A polyomino of 13 squares in the magnetic field B = 1.5

· · · ■ ■
· ■ ■ ■ ·
■ ■ ■ ■ ·
■ ■ ■ ■ ·

These unit squares have the origin at the picture's lower left corner. Bound the lowest eigenvalue λ₁ of the continuum (−i∇ − A)², with curl A = B and hard walls.

Bounds, including that on |A|, are rounded outwards (lower ones down, upper ones up). Percentages come from the printed bounds.

The flux is 1.5×13/2π = 3.10 quanta. Take A = B(0.1x − 0.6y + 0.8, 0.4x − 0.1y − 1).

hull corner | A/B | squared
(0, 0) | (0.8, −1) | 1.64
(4, 0) | (1.2, 0.6) | 1.8
(5, 3) | (−0.5, 0.7) | 0.74
(5, 4) | (−1.1, 0.6) | 1.57
(3, 4) | (−1.3, −0.2) | 1.73
(1, 3) | (−0.9, −0.9) | 1.62
(0, 2) | (−0.4, −1.2) | 1.6

So |A| ≤ 1.35B, and by the triangle inequality no √λₙ moves faster than 1.35 per unit of B. If the bound so carried for level n exceeds Ritz value n − 1, Lehmann–Goerisch restores tight lower bounds below n. Each step thus spends at least one level. At B = 0, where Lehmann–Goerisch starts the chain from Liu's bound on a higher level, 1.9332 ≤ λ₁ ≤ 1.9334. Each row carries one bound to the next field, checks it against the Ritz value below it, and encloses λ₁ there.

at the old B | new B | carried bound | Ritz | λ₁
λ₂₁ ≥ 26.80 | 0.07 | (√26.80 − 0.0945)² ≥ 25.83 | λ₂₀ ≤ 25.61 | 1.934 to 1.935
λ₂₀ ≥ 25.44 | 0.14 | (√25.44 − 0.0945)² ≥ 24.49 | λ₁₉ ≤ 24.35 | 1.936 to 1.937
λ₁₈ ≥ 23.98 | 0.33 | (√23.98 − 0.2565)² ≥ 21.53 | λ₁₇ ≤ 21.32 | 1.950 to 1.952
λ₁₇ ≥ 21.24 | 0.35 | (√21.24 − 0.027)² ≥ 20.99 | λ₁₆ ≤ 20.80 | 1.953 to 1.954
λ₁₆ ≥ 20.71 | 0.48 | (√20.71 − 0.1755)² ≥ 19.14 | λ₁₅ ≤ 19.07 | 1.970 to 1.971
λ₁₄ ≥ 18.77 | 0.56 | (√18.77 − 0.108)² ≥ 17.84 | λ₁₃ ≤ 17.69 | 1.984 to 1.985
λ₁₃ ≥ 17.64 | 0.63 | (√17.64 − 0.0945)² ≥ 16.85 | λ₁₂ ≤ 16.79 | 1.997 to 1.998
λ₁₂ ≥ 16.68 | 0.79 | (√16.68 − 0.216)² ≥ 14.96 | λ₁₁ ≤ 14.91 | 2.034 to 2.035
λ₁₁ ≥ 14.77 | 0.87 | (√14.77 − 0.108)² ≥ 13.95 | λ₁₀ ≤ 13.83 | 2.055 to 2.056
λ₁₀ ≥ 13.81 | 1.03 | (√13.81 − 0.216)² ≥ 12.25 | λ₉ ≤ 12.20 | 2.103 to 2.104
λ₉ ≥ 12.13 | 1.07 | (√12.13 − 0.054)² ≥ 11.75 | λ₈ ≤ 11.65 | 2.116 to 2.118
λ₈ ≥ 11.61 | 1.15 | (√11.61 − 0.108)² ≥ 10.88 | λ₇ ≤ 10.78 | 2.145 to 2.146
λ₇ ≥ 10.70 | 1.28 | (√10.70 − 0.1755)² ≥ 9.582 | λ₆ ≤ 9.444 | 2.194 to 2.195
λ₆ ≥ 9.362 | 1.44 | (√9.362 − 0.216)² ≥ 8.086 | λ₅ ≤ 8.009 | 2.262 to 2.263
λ₅ ≥ 7.981 | 1.5 | (√7.981 − 0.081)² ≥ 7.529 | λ₄ ≤ 6.950 | 2.28938 to 2.28949

After 15 steps with 1476 quintic functions (3.9 s), 2.28938 ≤ λ₁ ≤ 2.28949, a width of 0.031% of the magnetic shift, which is about 2.28949 − 1.9332 = 0.35629. Also 3.735 ≤ λ₂ ≤ 3.736 and 5.545 ≤ λ₃ ≤ 5.547. The Landau bound λ₁ ≥ B reaches 66% of λ₁, and the diamagnetic bound, which is the field-free 1.9332, reaches 84%. Uncertified, the field-free state has the position covariance C ≈ [0.434, 0.057; 0.057, 0.297], so its shift B² det C/tr C ≈ 0.387 in the best linear gauge is 1.09 times the true one.